Ground state of a quantum tree with five Dirichlet ends

The wires are AB, BC, BE, CD, FG, GJ, JK, JM, CO, DO, EO, KO of length 1; EF, FH, GI, KL, DO of length 2. On each, the Hamiltonian is −d²/dx². At an end marked O, ψ = 0. At the vertices A to M, ψ is continuous and its outgoing slopes add up to zero. Bound the lowest level λ₁.

Bounds are rounded outwards (lower ones down, upper ones up), and the tabulated energies are rounded up. Gaps come from the printed bounds.

The total length is 22, and cutting AB, FH, GI, JM or KL would isolate a part from O, so rearrangement onto an interval with one free end gives λ₁ ≥ π²/1936 ≥ 0.00509.

The torsion function w solves −w″ = 1. Its vertex values, named after the vertices, obey Σ(own − neighbour's)/ℓ = Σℓ/2, summed over a vertex's wires, of lengths ℓ:

2A − 2B = 1
−2A + 6B − 2C − 2E = 3
−2B + 6C − 2D = 3
−2C + 5D = 4
−2B + 5E − F = 4
−E + 4F − 2G − H = 5
−2F + 5G − I − 2J = 4
−F + H = 2
−G + I = 2
−2G + 6J − 2K − 2M = 3
−2J + 5K − L = 4
−K + L = 2
−2J + 2M = 1

So (A, B, C, D, E, F, G, H, I, J, K, L, M) = (754, 689, 380, 256, 738, 1792, 1864, 2052, 2124, 1546, 968, 1228, 1611)/130.

wire | ℓ | w, with x from the first end | maximum | ∫w | ∫w²
AB | 1 | 29/5 − x²/2 | 29/5 at A | 169/30 | 31.7567
BC | 1 | 53/10 − 122x/65 − x²/2 | 53/10 at B | 4.1949 | 18.0692
BE | 1 | 53/10 + 57x/65 − x²/2 | 5.684 at x = 57/65 | 5.5718 | 31.0581
CD | 1 | 38/13 − 59x/130 − x²/2 | 38/13 at C | 2.5295 | 6.4755
EF | 2 | 369/65 + 657x/130 − x²/2 | 13.78 at F | 785/39 | 213.5725
FG | 1 | 896/65 + 137x/130 − x²/2 | 14.34 at G | 14.1449 | 200.1043
FH | 2 | 896/65 + 2x − x²/2 | 15.78 at H | 30.2359 | 457.8159
GI | 2 | 932/65 + 2x − x²/2 | 16.338 at I | 31.3436 | 491.9214
GJ | 1 | 932/65 − 253x/130 − x²/2 | 14.34 at G | 13.1987 | 174.7062
JK | 1 | 773/65 − 513x/130 − x²/2 | 11.89 at J | 9.7526 | 96.7613
JM | 1 | 773/65 + x − x²/2 | 12.39 at M | 12.2256 | 149.4885
KL | 2 | 484/65 + 2x − x²/2 | 9.446 at L | 17.5590 | 154.8699
CO | 1 | 38/13 − 63x/26 − x²/2 | 38/13 at C | 1.5449 | 3.1000
DO | 2 | 128/65 + x/65 − x²/2 | 1.969 at x = 1/65 | 2.6359 | 4.1647
DO | 1 | 128/65 − 191x/130 − x²/2 | 1.969 at D | 1.0679 | 1.4651
EO | 1 | 369/65 − 673x/130 − x²/2 | 5.677 at E | 2.9218 | 11.2239
KO | 1 | 484/65 − 903x/130 − x²/2 | 7.446 at K | 3.8064 | 19.1106

For a positive function, the least value of −w″/w is a lower bound (Barta), so λ₁ ≥ 1/max w ≥ 0.06120. As a trial state, w gives λ₁ ≤ ∫w/∫w² ≈ 178.495/2065.66, at most 0.08642.

Grounding one more vertex (ψ = 0 there) gives a lowest level of at most λ₂. The new torsion function peaks at 15.72 for A, 393/26 for B, 159/10 for C, 762/47 for D, 27/2 for E, 6 for F, 143/27 for G, 11.04 for H, 10.36 for I, 8.927 for J, 12.24 for K, 14.50 for L and 11.61 for M. With G grounded it has A = 110/27, B = 193/54, C = 61/27, D = 46/27, E = 26/9, F = 89/27, H = 143/27, I = 2, J = 7/3, K = 8/3, L = 14/3, M = 17/6 and peaks at H, so Barta gives λ₂ ≥ 0.188.

With more digits, the energy of w is 178.4949/2065.664 ≈ 0.08641, and its variance is 22/2065.664 − 0.08641² ≈ 0.0031836. Temple's bound is 0.08641 − 0.0031836/(0.188 − 0.08641), so λ₁ ≥ 0.05507, no better than Barta's 0.06120. Each further step solves −v″ = w and replaces w by v. The table gives its energy and variance, and Temple's bound both with λ₂ ≥ 0.188 and with λ₂ ≥ 0.286, which an exact count of levels proves.

step | upper | variance | lower, with 0.188 | with 0.286 | smaller gap/upper | time so far
1 | 0.0864105 | 0.0031836 | 0.05507 | 0.07045 | 18% | <1 ms
2 | 0.08122 | 6.2×10⁻⁵ | 0.08063 | 0.08091 | 0.38% | 3 ms
3 | 0.0810452 | 2.2×10⁻⁶ | 0.081024 | 0.081034 | 0.014% | 6 ms
4 | 0.081038973 | 8.3×10⁻⁸ | 0.08103819 | 0.08103856 | 0.00051% | 9 ms